Lehmann's bounds on three ³E′ levels of Be₃¹⁰⁺ (equilateral triangle, R = 0.4 bohr)

Two electrons move in the continuum around fixed nuclei: Be(1), Be(2) and Be(3) form an equilateral triangle of side R, where R = 0.4. In atomic units Ĥ = h₁ + h₂ + 1/r₁₂, with h = −∇²/2 − 4/r_Be(1) − 4/r_Be(2) − 4/r_Be(3). Energies omit the nuclear repulsion, 3·16/0.4 = 120. The point group is D3h, with Be(1) at (0.23, 0, 0), Be(2) at (−0.12, 0.20, 0) and Be(3) at (−0.12, −0.20, 0). In the sector ³E′ (transforming like x), the levels are E₀ ≤ E₁ ≤ …, with each multiplet counted once. Enclose the lowest few together.

Energy bounds are rounded outwards (lower ones and ρ down, upper ones up), and certified gaps are rounded up. Heights above E₀ and their percentages come from the printed bounds.

The states of h below −3.4 are counted by the eigenvalues above 1 of its Birman–Schwinger kernel. Expanding that in 1950 Sturmians, with a bound on the rest, shows that eigenvalue number 31 is at most 0.94, so there are only 30: 7×a₁′ + 6×e′ + 4×a₂″ + 3×e″ + a₂′. Gaussian orbitals |i⟩ approximate those, and 2×e′ + e″ + 2×a₁′ + a₂″ more, marked °, allow for correlation. Bounds on their residuals prove h ≥ Σ eᵢ|i⟩⟨i| − 3.4(1 − P), where P projects on all 39. These are the main ones used below, with their radius about the centre of charge and their e:

orbital | √⟨r²⟩ | e
1a₁′ | 0.316 | −31.447
1e′ | 0.469 | −18.301
2e′ | 0.92 | −8.533
3e′ | 1.1 | −7.749
4e′ | 1.8 | −4.715
5e′ | 1.6 | −4.460
6e′ | 2.1 | −4.366
7e′° | 0.94 | −1.470

Without repulsion a configuration has its bare energy, the sum of its e. A state with an electron outside P is only known to lie above −31.447 − 3.4 = −34.847, a ceiling on every bound from these orbitals. Bazley's projection restores part of the repulsion: by Cauchy–Schwarz, 1/r₁₂ is at least the operator that is (Q r₁₂ Q)⁻¹ on a set Q of configurations and 0 elsewhere, so that replacement lowers every level.

Alone in Q, a configuration is lifted by 1/⟨r₁₂⟩, which is less than its true ⟨1/r₁₂⟩, while the others stay at their bare energies. The lowest few are:

sector | configuration | bare | ⟨r₁₂⟩ | bare + 1/⟨r₁₂⟩ | ⟨1/r₁₂⟩
³E′ | 1a₁′ 1e′ | −31.447 − 18.301 = −49.748 | 0.5889 | −48.05 | 1.96
³E′ | 1a₁′ 2e′ | −31.447 − 8.533 = −39.980 | 0.8998 | −38.87 | 1.33
³E′ | 1a₁′ 3e′ | −31.447 − 7.749 = −39.196 | 1.097 | −38.28 | 1.10
³E′ | 1a₁′ 4e′ | −31.447 − 4.715 = −36.162 | 1.730 | −35.58 | 0.747
³E′ | 1a₁′ 5e′ | −31.447 − 4.460 = −35.907 | 1.546 | −35.26 | 0.737
³E′ | 1a₁′ 6e′ | −31.447 − 4.366 = −35.813 | 1.973 | −35.31 | 0.649
³E′ | 1a₁′ 7e′° | −31.447 − 1.470 = −32.917 | 0.7751 | −31.63 | 1.98

That projection supplies a ρ ≤ Eₙ. Take the lowest n Ritz functions ψ of K correlated Gaussians, with upper bounds λ and residuals r = (Ĥ − λ)ψ. If their matrix of (Ĥ − x)(Ĥ − ρ) has k negative eigenvalues, then at least k levels lie between x and ρ, so Eₙ₋ₖ > x. That is Lehmann's bound. Even with half its kinetic energy, h is certified to stay above −42. So with T the electrons' kinetic energy and any s > 0, Ĥ + c ≥ (T + s)/2 for c = 84 + s/2. Dividing the product by Ĥ + c gives a weighted bound, in which (ρ + c)μ takes the place of ‖r‖² when x is near λ, for a certified μ ≥ 2⟨r|(T + s)⁻¹|r⟩. For comparison, "one by one" estimates the gap from applying that to single functions from the top down, each taking as its ρ the better of the result for the level above and Bazley's bound on it.

³E′ has 9·8 (a₁′⊗e′) + 8·7/2 (e′⊗e′) + 8·1 (e′⊗a₂′) + 5·4 (a₂″⊗e″) + 4·3/2 (e″⊗e″) = 134 configurations. With Q made from the lowest orbitals:

orbitals | size of Q | E₀ ≥ | E₁ ≥ | E₂ ≥ | E₃ ≥
3 | 1 | −48.050 | −39.980 | −39.196 | −36.162
5 | 2 | −48.017 | −39.980 | −39.196 | −36.162
9 | 6 | −48.001 | −39.196 | −38.853 | −36.162
13 | 14 | −47.975 | −38.854 | −38.250 | −36.162
18 | 32 | −47.963 | −38.808 | −38.244 | −35.907
30 | 78 | −47.952 | −38.806 | −38.208 | −35.545
35 | 106 | −47.927 | −38.759 | −38.191 | −35.489
39 | 134 | −47.845 | −38.738 | −38.142 | −35.472

Take n = 3, ρ = −35.48, s = 20 and c = 94. In brackets is each Ritz value's gap to its weighted lower bound, with both rounded outwards:

K | λ₀ | λ₁ | λ₂ | seconds
6 | −47.243 (23.499) | −37.348 (25.362) | −37.130 (14.871) | 0.3
12 | −47.657 (3.235) | −38.366 (10.731) | −37.774 (9.260) | 0.8
24 | −47.769 (0.413) | −38.609 (3.566) | −38.047 (2.963) | 1.3
48 | −47.801 (0.069) | −38.684 (0.563) | −38.105 (0.512) | 4.9
96 | −47.806 (0.014) | −38.695 (0.091) | −38.114 (0.080) | 14
192 | −47.8076 (0.0018) | −38.697 (0.016) | −38.115 (0.017) | 57

At K = 192, the certified gaps compare with the estimates from the matrix's diagonal alone:

level | ‖r‖²/(ρ − λ) | unweighted gap | μ(ρ + c)/(ρ − λ) | weighted gap | one by one
E₀ | 7.91/12.3276 ≈ 0.64 | 0.65 | 0.000352·58.52/12.3276 ≈ 0.0017 | 0.0018 | 0.0021
E₁ | 8.91/3.217 ≈ 2.8 | 2.8 | 0.000819·58.52/3.217 ≈ 0.015 | 0.016 | 0.081
E₂ | 8.37/2.635 ≈ 3.2 | 3.2 | 0.000686·58.52/2.635 ≈ 0.015 | 0.017 | 0.015

level | leading configurations (uncertified) | best enclosure | height above E₀
E₀ | 1a₁′ 1e′ over 99% | [−47.8094, −47.8076] | —
E₁ | 1a₁′ 2e′ 97% | [−38.713, −38.697] | [9.0946, 9.1124] (±0.098%)
E₂ | 1a₁′ 3e′ 97% | [−38.132, −38.115] | [9.6756, 9.6944] (±0.097%)